An infinite chain with unequal bonds of CaSe, with a cell of 11.5 bohr and model ions

The chain runs along x with period a = 11.5 bohr, and each cell holds Ca at (0, 0, 0) and Se at (0.4, 0, 0), given as (x/a, y, z) with y and z in bohr. The atoms are clamped model ions, with Z = 2, r_c = 1.75 for Ca, and Z = 6, r_c = 0.85 for Se. They repel as point charges, and attract an electron by −Z[erf(2r/r_c + 2) + erf(2r/r_c − 2)]/2r. Electrons, N = 8 per cell, move in all of three-dimensional space with kinetic energy p²/2 and repulsion 1/r (atomic units). Bound the ground-state energy per cell, e, in the limit of long periodic supercells. Then do the same for a second geometry (zigzag chain), with N = 8. That chain runs along x with period a = 8.7 bohr, and each cell holds Ca at (0, 1.3, 0) and Se at (1/2, −1.3, 0), given as (x/a, y, z) with y and z in bohr.

Bounds are rounded outwards (lower ones down, upper ones up). Gaps, percentages and bounds on energy differences come from the printed numbers.

From below. Replace the repulsion by erf(r/s)/r with s = 1.6, which is smaller and has a positive Fourier transform. Its energy then lies above its tangent at any reference charge (Onsager). Neutralize each ion by Gaussian clouds ∝ exp(−r²/w²), with the charges Ca 2 (w = 3.7); Se 6 (w = 1.6). The electrons become independent, and a cloud of charge q adds q erf(r/√(w² + s²))/r to its ion's potential, which makes it short-ranged:

r | 0.5 | 1 | 2 | 3 | 4
Ca | 0.47 | 0.32 | −0.14 | −0.18 | −0.080
Se | 1.5 | −1.3 | −0.63 | −0.12 | −0.019

The constants per cell are −N/(s√π) = −2.821 for the electrons' self-energy, −7.741 for the clouds', and 0.393 from the leftover repulsions Σqq′ erfc(d/√(w² + w′² + s²))/d between sites at distance d. They come from these pairs, at unrounded d:

pair | d | number per cell | energy
Ca–Se | 4.600 | 1 | 0.349
Ca–Se | 6.900 | 1 | 0.043
Ca–Ca | 11.50 | 1 | 0.001
others | – | – | 1×10⁻⁸

Neumann walls can only lower the levels, so cut space at a centred tube of cross-section 10 × 10. Outside it the potential exceeds −0.034, so nothing there lies below the Fermi level, −0.127. Each screened ion's potential is negative from the walls on, so adding its mirror images lowers the potential inside and makes it periodic. Those bands are certified with 3711 cosine and plane waves, where a Schur complement for the others costs 0.0029, and on 14 k-points, where concavity in k costs 0.0015. With both allowances they sum to at least −1.928, and the occupied ones, with all but the farthest waves' part of that complement, are:

band | parity | near k = 0 | sampled range | electrons | energy
1 | even in y, even in z | −0.551 | about −0.551 | 2 | −1.101
2 | even in y, even in z | −0.151 | −0.160 to −0.151 | 2 | −0.312
3 | even in y, odd in z | −0.129 | −0.129 to −0.127 | 2 | −0.256
4 | odd in y, even in z | −0.129 | −0.129 to −0.127 | 2 | −0.256
The energies total −1.925. Concavity, the farthest waves and rounding take off another 0.003.

From above. Take Bloch orbitals that vanish on the walls (3132 waves, periodic parts frozen around each of 5 k-points). Confining the electric field to the tube can only raise its energy (Thomson), which bounds the electrostatics by an Ewald sum over mirror images, whose cores only repel. The freezing damps exchange at separation r by no more than a factor 1 − (r/31)², and what lies beyond is negative and dropped.

trial state | kinetic | ions and Hartree ≤ | exchange ≤ | e ≤ | time
unpolarized | 3.475 | −11.056 | −2.221 | −9.80 | 6 s

The lower bound depends on the clouds as follows, each with its own s. The sums list the three constants in the order above, and gaps are relative to the trial state's exchange energy.

clouds | s | constants + bands | e ≥ | gap to −9.80, over 2.221 | time
points (w = 0) | 2.4 | −1.881 − 9.403 + 0.018 − 2.095 | −13.37 | 161% | 11 s
Ca 2 (w = 3.7); Se 6 (w = 1.6) | 1.6 | −2.821 − 7.741 + 0.393 − 1.928 | −12.10 | 104% | 11 s

At fixed clouds, s trades two losses, measured here in the best trial state: the dropped repulsion erfc(r/s)/r, mirror images included, and the energy of the density's fluctuations about its mean.

s | dropped repulsion | fluctuations | constants + bands | e ≥
0.72 | 0.191 | 4.21 | −6.269 − 8.981 + 0.323 − 0.484 | −15.42
1.1 | 0.443 | 2.22 | −4.103 − 8.495 + 0.347 − 0.791 | −13.05
1.6 | 0.912 | 1.16 | −2.821 − 7.741 + 0.393 − 1.928 | −12.10
2 | 1.36 | 0.762 | −2.257 − 7.128 + 0.440 − 3.367 | −12.32
2.4 | 1.84 | 0.529 | −1.881 − 6.550 + 0.499 − 4.888 | −12.82

The walls can also be moved in. The spreads are the electrons' uncertified rms y and z.

tube | potential outside ≥ | e ≥ (Neumann) | spread | e ≤ (Dirichlet) | spread
6 × 6 | −0.32 | −13.29 | some at the floor | −8.71 | 1.13, 1.13
8 × 8 | −0.099 | −12.23 | 1.52, 1.52 | −9.60 | 1.31, 1.31
10 × 10 | −0.034 | −12.10 | 1.50, 1.50 | −9.80 | 1.43, 1.43

So −12.10 ≤ e ≤ −9.80, a gap of 0.288 per electron. Per cell it is 104% of the trial exchange energy and 23% of the upper bound's size. Narrowing the tube to 6 × 6 costs 1.19 below and 1.09 above, and there the proved floor outside, which is not sharp, limits the Fermi level. At s = 1.6 the two losses make up 39.7% and 50.4% of the gap, and the band sum's allowances 0.2%, which leaves 9.7% for the rest.

The second chain. With s = 1.6 and the clouds Ca 2 (w = 3.6); Se 6 (w = 1.6), the pair terms include 0.435 from 2 Ca–Se at 5.068 and 0.010 from 1 Ca–Ca at 8.700. In a tube of 13 × 10, the floor outside is −0.032 and the bands fill to −0.128:

band | parity | near k = 0 | sampled range | electrons | energy
1 | even in z | −0.559 | −0.559 to −0.557 | 2 | −1.116
2 | even in z | −0.146 | −0.179 to −0.146 | 2 | −0.327
3 | even in z | −0.145 | −0.145 to −0.137 | 2 | −0.282
4 | odd in z | −0.137 | −0.137 to −0.128 | 2 | −0.265
The energies total −1.990. Concavity, the farthest waves and rounding take off another 0.003.

trial state | kinetic | ions and Hartree ≤ | exchange ≤ | e ≤ | time
unpolarized | 3.407 | −11.070 | −2.192 | −9.85 | 3 s

clouds | s | constants + bands | e ≥ | gap to −9.85, over 2.192 | time
points (w = 0) | 2.4 | −1.881 − 9.403 + 0.013 − 2.099 | −13.37 | 161% | 6 s
Ca 2 (w = 3.6); Se 6 (w = 1.6) | 1.6 | −2.821 − 7.752 + 0.445 − 1.993 | −12.13 | 104% | 6 s

s | dropped repulsion | fluctuations | constants + bands | e ≥
0.72 | 0.186 | 4.24 | −6.269 − 8.993 + 0.356 − 0.474 | −15.38
1.1 | 0.432 | 2.24 | −4.103 − 8.506 + 0.386 − 0.792 | −13.02
1.6 | 0.890 | 1.18 | −2.821 − 7.752 + 0.445 − 1.993 | −12.13
2 | 1.33 | 0.776 | −2.257 − 7.138 + 0.508 − 3.457 | −12.35
2.4 | 1.80 | 0.541 | −1.881 − 6.559 + 0.584 − 4.999 | −12.86

tube | potential outside ≥ | e ≥ (Neumann) | spread | e ≤ (Dirichlet) | spread
9 × 6 | −0.32 | −13.19 | some at the floor | −9.22 | 1.71, 1.13
11 × 8 | −0.096 | −12.21 | 1.89, 1.48 | −9.73 | 1.81, 1.32
13 × 10 | −0.032 | −12.13 | 1.87, 1.47 | −9.85 | 1.87, 1.43

So −12.13 ≤ e ≤ −9.85, a gap of 0.285 per electron. Per formula unit, the second energy minus the first lies between −2.33 and 2.25, though the upper bounds alone differ by −0.05.